A one-dimensional cluster ABC with contact forces

The real line holds one particle A of mass 1, one particle B of mass 4 and one particle C of mass 4. H = Σpᵢ²/2mᵢ + Σgᵢⱼδ(xᵢ − xⱼ) over three pairs (ħ = 1), where g(AB) = −3, g(AC) = −1 and g(BC) = −1. Is ABC stable, and where is the bottom E of its spectrum?

Decimal bounds, including those on the margin of stability, are rounded outwards (lower ones down, upper ones up). Percentages come from the printed bounds.

A pair of reduced mass μ has the cusp exp(−κ|x|), with κ = −μg: κ(AB) = 3 × 4/5 = 12/5, κ(AC) = 1 × 4/5 = 4/5 and κ(BC) = 1 × 2 = 2. So AB is bound at −½ × 12/5 × 3 = −18/5, AC is bound at −½ × 4/5 × 1 = −2/5 and BC is bound at −½ × 2 × 1 = −1.

Hall–Post: the internal kinetic energy is the sum of the pairs' relative ones with weights (mᵢ + mⱼ)/9, and each weight divides that pair's energy. That gives E ≥ −(18/5)/(5/9) − (2/5)/(5/9) − 1/(8/9) = −333/40 = −8.3250.

Barta: E is at least the least Hψ/ψ of any positive ψ. The product ψ of the three cusps cancels every δ, and decays in each gap at the rate a = Σκ of the pairs spanning it. With vᵢ = −∂ᵢ ln ψ/mᵢ, the three orderings up to reflection have
ordering | a | v | Hψ/ψ = −Σ½mv² | probability
ABC | 16/5, 14/5 | −16/5, 1/10, 7/10 | −128/25 − 1/50 − 49/50 = −153/25 | 11/26
ACB | 16/5, 22/5 | −16/5, −3/10, 11/10 | −128/25 − 9/50 − 121/50 = −193/25 | 7/26
BAC | 22/5, 14/5 | −11/10, 8/5, 7/10 | −121/50 − 32/25 − 49/50 = −117/25 | 4/13
The least value, in ACB, proves E ≥ −193/25 = −7.7200. The probabilities go as 1/Πa, and averaging gives E ≤ −397/65 ≤ −6.1076.

The v need not be a gradient. Squaring ∂ᵢ + mᵢvᵢ proves E ≥ −max Σ½mv² whenever the separation speeds of two neighbours, before and after their exchange, add up to at least −2g: 6 for AB, 2 for AC and 2 for BC. The optimum rounds to this, with v reversed and negated in mirror images.
ordering | v | Σ½mv²
ABC | −3.17, 0.02, 0.77 | 6.21105
ACB | −2.87, −0.27, 0.98 | 6.18505
BAC | −1.29, 1.52, 0.92 | 6.1762
In ABC, for instance, AB has 3.19 + 2.81 = 6 with BAC and BC has 0.75 + 1.25 = 2 with ACB. Hence E ≥ −6.21105.

For an upper bound, let the rate in a gap depend freely on the two groups that it separates: a = 3.1 for A–BC, 4.6 for B–AC and 3.1 for C–AB.
ordering | probability, rounded to sum to 1 | v | Σ½mv² | contacts Σga
ABC | 0.4260 | −3.1, 0, 0.775 | 6.006 | −9.3 − 3.1 = −12.4
ACB | 0.2870 | −3.1, −0.375, 1.15 | 7.731 | −3.1 − 4.6 = −7.7
BAC | 0.2870 | −1.15, 1.5, 0.775 | 4.971 | −13.8 − 3.1 = −16.9
The unrounded entries give E ≤ −6.1382, and sums of 3, 8 and 24 such functions give −6.1457, −6.1560 and −6.1582 (0.62 s).

Against E ≤ −6.1582, relative gaps are 35% for Hall–Post, 25% for Barta and 0.58% for the unrounded v, whose bound is −6.1937 (10 ms). Uncertified, the optimum's multipliers (and the trial state) give probability 0.418 (0.418) to ABC, 0.327 (0.304) to ACB and 0.255 (0.278) to BAC, while ⟨δ⟩ is 2.65 (2.63) for AB, 1.87 (1.81) for AC and 2.57 (2.62) for BC.

Thresholds are −18/5 for C + AB, −1 for A + BC and −2/5 for B + AC. So ABC is stable, by at least 2.5582 and at most 2.5937, against C + AB.